Ising network of six spins with a uniform cavity mode

With Pauli matrices X, Y, Z, and no cut-off on the quanta, whose energy is the unit,
H = h + a†a + gV(a + a†), g = 0.3,
h = 0.25(X₁ + X₂ + X₃ + X₄ + X₅ + X₆) + Z₁Z₂ + Z₁Z₃ + Z₂Z₃ + Z₂Z₅ + Z₂Z₆ + Z₃Z₄ + Z₃Z₆ + Z₄Z₅,
V = Z₁ + Z₂ + Z₃ + Z₄ + Z₅ + Z₆.
Enclose the lowest energy E.

Bounds are rounded outwards (lower ones down, upper ones up). Gaps come from the printed numbers.

h has the lowest level −4.669. With |A|² = A†A, dropping |a + gV|² leaves h − 0.09V² ≥ −4.881, where
V² = 6 + 2(Z₁Z₂ + Z₁Z₃ + Z₁Z₄ + Z₁Z₅ + Z₁Z₆ + Z₂Z₃ + Z₂Z₄ + Z₂Z₅ + Z₂Z₆ + Z₃Z₄ + Z₃Z₅ + Z₃Z₆ + Z₄Z₅ + Z₄Z₆ + Z₅Z₆).
The bound ignores the commutators
C = [h, V] = −0.5i(Y₁ + Y₂ + Y₃ + Y₄ + Y₅ + Y₆),
D = [V, C] = −X₁ − X₂ − X₃ − X₄ − X₅ − X₆,
C†C = 1.5 + 0.5(Y₁Y₂ + Y₁Y₃ + Y₁Y₄ + Y₁Y₅ + Y₁Y₆ + Y₂Y₃ + Y₂Y₄ + Y₂Y₅ + Y₂Y₆ + Y₃Y₄ + Y₃Y₅ + Y₃Y₆ + Y₄Y₅ + Y₄Y₆ + Y₅Y₆).

Eigenstates have ⟨[H, Va]⟩ = ⟨(C − V)a − gV²⟩ = 0. Adding cg times this and its adjoint turns the square into |a + g(1 − c)V − gcC|², and leaves h − g²[(1 + c²)V² − c(1 − c)D + c²C†C]. Its lowest level, a lower bound on E for any c, is at least −4.861 at c = 0.1, −4.857 at 0.15, −4.856 at 0.2, −4.858 at 0.25 and −4.864 at 0.3 (near the best of eleven values tried, 20 ms in all). For c = 0.2 the operator is
h − 0.0936V² + 0.0144D − 0.0036C†C = −0.567 + 0.2356(X₁ + X₂ + X₃ + X₄ + X₅ + X₆) − 0.0018(Y₁Y₂ + Y₁Y₃ + Y₁Y₄ + Y₁Y₅ + Y₁Y₆ + Y₂Y₃ + Y₂Y₄ + Y₂Y₅ + Y₂Y₆ + Y₃Y₄ + Y₃Y₅ + Y₃Y₆ + Y₄Y₅ + Y₄Y₆ + Y₅Y₆) + 0.8128(Z₁Z₂ + Z₁Z₃ + Z₂Z₃ + Z₂Z₅ + Z₂Z₆ + Z₃Z₄ + Z₃Z₆ + Z₄Z₅) − 0.1872(Z₁Z₄ + Z₁Z₅ + Z₁Z₆ + Z₂Z₄ + Z₃Z₅ + Z₄Z₆ + Z₅Z₆).

The adiabatic bound works with the coordinate q = (a + a†)/2 instead. The zero-point energy of an oscillator of frequency κ gives a†a ≥ (1 − κ²)q² − (1 − κ)/2, and what is left can be minimized at each q. The lowest level of h + 0.6qV is concave in q, so it lies above its chords, and its slope is at most 3.6 in size. At q = 0, ±0.4, …, ±2.4 it is at least −4.669, −4.882, −5.256, −5.685, −6.144, −6.624, −7.125. With κ = 0.55 the worst piece is −4.508 − 0.935q + 0.6975q² − 0.225, at q ≈ 0.670, so E ≥ −5.047. A finer and wider grid gives −5.039 at κ = 0.55, and a coherent state at q = 0.4 gives E ≤ −4.721.

Ritz gives −4.787 with 1 quantum, −4.8114 with 2 and −4.815765 with 4. From below, E ≥ x if every 64×64 pivot Fₙ = h + n − x − (n + 1)g²VFₙ₊₁⁻¹V is positive, where a completed square shows Fₙ ≥ n/2 for large n. With that and Ritz at 23 quanta, E is in [−4.8158091, −4.8158090] (0.1 s). Relative to the shift from h's level (≈ 0.147) the gaps are 44% (square), 27% (commutator) and 152% (adiabatic).

uncertified means | h | V² | D | C†C
lowest level at c = 0 | −4.64 | 2.68 | 2.95 | 2.07
at c = 0.2 | −4.63 | 2.72 | 2.89 | 2.07
Ritz state, with ⟨a†a⟩ ≈ 0.15 | −4.60 | 2.70 | 2.73 | 2.21

As g varies, with the lower bounds on the left:
g | square | commutator (c) | adiabatic (κ) | E | coherent state
0.075 | −4.681 | −4.679 (0.2) | −4.700 (0.94) | [−4.677, −4.676] | −4.668
0.15 | −4.716 | −4.710 (0.2) | −4.778 (0.82) | [−4.700, −4.699] | −4.668
0.225 | −4.781 | −4.766 (0.2) | −4.891 (0.7) | [−4.744, −4.743] | −4.670
0.3 | −4.881 | −4.856 (0.2) | −5.039 (0.55) | [−4.816, −4.815] | −4.721
0.45 | −5.231 | −5.186 (0.15) | −5.470 (0.3) | [−5.111, −5.110] | −5.044
0.6 | −6.226 | −6.191 (0.1) | −6.438 (0.05) | [−6.030, −6.029] | −5.940